A two-dimensional donor in a quarter disc: hypervirial bounds

In effective atomic units, H = −½∇² − 1/r acts in the 2D continuum region r < 6, 0 < φ < π/2, with ψ = 0 at r = 6 and ψ = 0 on the flat part of the boundary. Use moments of the density to locate E, the lowest level with the angular factor sin 2φ, and its force on the wall at r = R = 6, meaning −∂E/∂R at fixed potential. Levels are counted within that sector.

Bounds, including intermediate ones, are rounded outwards (lower ones down, upper ones up), and the e at which the search starts is rounded down. Gaps come from the printed numbers.

With r = 6x and e = 72E, u = √r × (radial function) obeys −u″ + Qu = eu, where Q = (15/4)/x² − 12/x. Let ∫u² dx = 1 and w = u′(1)². For g(0) = 0, the commutator with g∂ + ∂g gives ⟨Dg⟩ = g(1)w, where Dg = ½g‴ + 2(e − Q)g′ − Q′g. So
  g = x: w = 2e + 12⟨1/x⟩
  g = x²: w = 4e⟨x⟩ − (15/2)⟨1/x⟩ + 36
  g = x³: w = 6e⟨x²⟩ − 12 + 60⟨x⟩
  g = x⁴: w = 8e⟨x³⟩ − (21/2)⟨x⟩ + 84⟨x²⟩
  g = x⁵: w = 10e⟨x⁴⟩ + 108⟨x³⟩
  g = x⁶: w = 12e⟨x⁵⟩ + (45/2)⟨x³⟩ + 132⟨x⁴⟩
  g = x⁷: w = 14e⟨x⁶⟩ + 60⟨x⁴⟩ + 156⟨x⁵⟩
  g = x⁸: w = 16e⟨x⁷⟩ + (231/2)⟨x⁵⟩ + 180⟨x⁶⟩
If Dg > 0 inside and g(1) ≤ 0, the two sides have opposite signs, so no level has that e. Dg is linear in e, so checking two energies excludes all between. The windows below are placed knowing the levels, from local-energy bounds.

Removing the wall at r = 6 lowers every level, to the Coulomb level n = 2 + 1/2 = 5/2, so E ≥ −1²/(2·2.5²) = −0.08000. The search therefore starts at e = −6.

g = x + x² − 6x³ + 4x⁴ has g(1) = 0 and
  x·Dg = e(2x + 4x² − 36x³ + 32x⁴) + 9/2 + 108x − 402x² + 336x³.
At e = −6 that is 9/2 + 96x − 426x² + 552x³ − 192x⁴, which stays above 2.7 on 0 < x < 1, coming closest near x = 0.55.
At e = −3 that is 9/2 + 102x − 414x² + 444x³ − 96x⁴, which stays above 0.11 on 0 < x < 1, coming closest near x = 0.59.
This excludes −6 ≤ e ≤ −3.

g = x + x² − 19x⁴ + 27x⁵ − 10x⁶ has g(1) = 0 and
  x·Dg = e(2x + 4x² − 152x⁴ + 270x⁵ − 120x⁶) + 9/2 + 36x + (399/2)x² − 1596x³ + 2691x⁴ − 1320x⁵.
At e = −3 that is 9/2 + 30x + (375/2)x² − 1596x³ + 3147x⁴ − 2130x⁵ + 360x⁶, which stays above 2.6 on 0 < x < 1, coming closest near x = 0.51.
At e = −1 that is 9/2 + 34x + (391/2)x² − 1596x³ + 2843x⁴ − 1590x⁵ + 120x⁶, which stays above 0.25 on 0 < x < 1, coming closest near x = 0.55.
This excludes −3 ≤ e ≤ −1.

g = x + x² − 41x³ + 456x⁵ − 977x⁶ + 778x⁷ − 218x⁸ has g(1) = 0 and
  x·Dg = e(2x + 4x² − 246x³ + 4560x⁵ − 11724x⁶ + 10892x⁷ − 3488x⁸) + 9/2 + 528x − 2460x² + (54531/2)x⁴ − 82284x⁵ + 96189x⁶ − 39240x⁷.
At e = 16 that is 9/2 + 560x − 2396x² − 3936x³ + (54531/2)x⁴ − 9324x⁵ − 91395x⁶ + 135032x⁷ − 55808x⁸, which stays above 0.92 on 0 < x < 1, coming closest near x = 0.73.
At e = 20 that is 9/2 + 568x − 2380x² − 4920x³ + (54531/2)x⁴ + 8916x⁵ − 138291x⁶ + 178600x⁷ − 69760x⁸, which stays above 1.6 on 0 < x < 1, coming closest near x = 0.34.
This excludes 16 ≤ e ≤ 20.

Local-energy bounds show that the lowest level is the only one between e = −1 and 16, with the next Δ ≈ 39.4 higher. For each degree of g, linear programs extend chains of excluded windows inwards from those two values until the steps become small, each aimed part of the way to the known level and checked exactly. On what is left, any g with g(1) = 1 puts w between the extremes of Dg.
degree | new windows | e ≥ | e ≤ | gap/Δ | w ≥ | w ≤ | seconds
4 | 0 | −1 | 16 | 0.43 | 19 | 58 | 0.06
6 | 1 | −1 | 16 | 0.43 | 21 | 57 | 0.1
8 | 11 | 4.1 | 7.4 | 0.084 | 31.2 | 38.1 | 0.3
10 | 17 | 4.637 | 4.670 | 8.4e-4 | 32.272 | 32.341 | 0.5
12 | 11 | 4.6505 | 4.6593 | 2.2e-4 | 32.299 | 32.318 | 0.5
14 | 11 | 4.65654 | 4.65718 | 1.6e-5 | 32.3121 | 32.3136 | 0.7
The best of these give 0.0646741 ≤ E ≤ 0.0646831, and the force w/(2R³) = w/432 lies between 0.0747965 and 0.0748000.

The eigenfunction has e ≈ 4.66, ⟨1/x⟩ ≈ 1.917, ⟨x⟩ ≈ 0.5737 and ⟨x²⟩ ≈ 0.3539 (uncertified), so the first relation reads w ≈ 9.32 + 23.00 ≈ 32.3.